The mixture A₆B₃ in a three-dimensional trap, with Gaussian forces

Six bosons A of mass 3 and three bosons B of mass 4 move in ℝ³, each with p²/2m + ½mx² (ħ = ω = 1). A pair at distance r has V = 0 for AA, V = 0.4 exp(−r²/4) for AB and V = 0 for BB. E is the ground-state energy.

Bounds, including those on the pairs' levels, are rounded outwards (lower ones down, upper ones up); a tiny safety margin can shift even round values. The gap and percentages come from the printed numbers.

The total mass is 18 + 12 = 30. Post's identity makes H − 3/2 a sum of pair terms ½wp² + ½kr² + V, with k = mm′/30 and w = (m + m′)²/(30mm′). Bazley's projection certifies their levels.
pair | number | k | w | √(wk) | first order | level ≥
AA | 15 | 3/10 | 2/15 | 0.2000 | 0.3000 + 0 | 0.2999
AB | 18 | 2/5 | 49/360 | 0.2333 | 0.3500 + 0.3261 | 0.6697
BB | 3 | 8/15 | 2/15 | 0.266667 | 0.4000 + 0 | 0.3999
So E ≥ 1.5 + 15 × 0.2999 + 18 × 0.6697 + 3 × 0.3999 = 19.2528.

The internal kinetic energy of A₆ and B₃ can be reshared, since any normalized mix of pᵢ − P/N, pⱼ − P′/N′ and two species' relative momentum is conjugate to r, with P and P′ their total momenta. A share s from N bosons of total mass M gives like pairs w = 4s/M, and n unlike pairs √w = Σ√(s(N − 1)²/Mn) + √((M + M′)²/30MM′n). A gives 0.7 (was 3/5) to AA and 0.3 (was 2/5) to AB; B gives 0.5 (was 3/5) to AB and 0.5 (was 2/5) to BB (0.20 s to optimize).
pair | w, rounded down | √(wk) | first order | level ≥
AA | 0.7 × 2/9 ≥ 0.15555 | 0.2160 | 0.3240 + 0 | 0.3240
AB | [√(0.3 × 25/324) + √(0.5 × 1/54) + √(5/648)]² ≥ 0.11303 | 0.2126 | 0.3189 + 0.3317 | 0.6444
BB | 0.5 × 1/3 ≥ 0.16666 | 0.29814 | 0.4472 + 0 | 0.4472
Now E ≥ 1.5 + 15 × 0.3240 + 18 × 0.6444 + 3 × 0.4472 = 19.3008.

From above take exp(−½Σar²), with a = 0.3 for AA, 0.32 for AB and 0.54 for BB. A pair has ⟨r²⟩ = (3/2)R and ⟨exp(−r²/4)⟩ = (1 + R/4)^(−3/2), where R is its resistance in a network of conductances a. Modes within A have stiffness 6 × 0.3 + 3 × 0.32 = 2.76 and within B have stiffness 6 × 0.32 + 3 × 0.54 = 3.54. Energies are rounded up.
pair | R | (3/4)a(1/m + 1/m′) | (3/4)kR | ⟨V⟩ | all such pairs
AA | 2/2.76 ≈ 0.72464 | 0.150000 | 0.163044 | 0 | 4.695660
AB | (5/6)/2.76 + (2/3)/3.54 + 1/5.760 ≈ 0.66387 | 0.140000 | 0.199161 | 0.317710 | 11.823678
BB | 2/3.54 ≈ 0.564972 | 0.202500 | 0.225989 | 0 | 1.285467
With the centre of mass, E ≤ 19.3049.

So 19.3008 ≤ E ≤ 19.3049. The gap 0.0041 is 0.072% of the trial state's Σ|⟨V⟩| = 5.72, and resharing closed 92% of Post's. Gaussians of the unrounded widths overshoot the reshared levels by totals of 0.0006 for AA, 0.0030 for AB and 0.0001 for BB, leaving 0.0004 for the trial state's extra kinetic energy and rounding.

Changing only AB gives:
V for AB | A's share to AB | Post | reshared | upper
−0.4 exp(−r²/4) | 0.48 | 7.538 | 7.571 | 7.575
0.2 exp(−r²/4) | 0.35 | 16.405 | 16.417 | 16.420
0.8 exp(−r²/4) | 0.19 | 24.697 | 24.924 | 24.943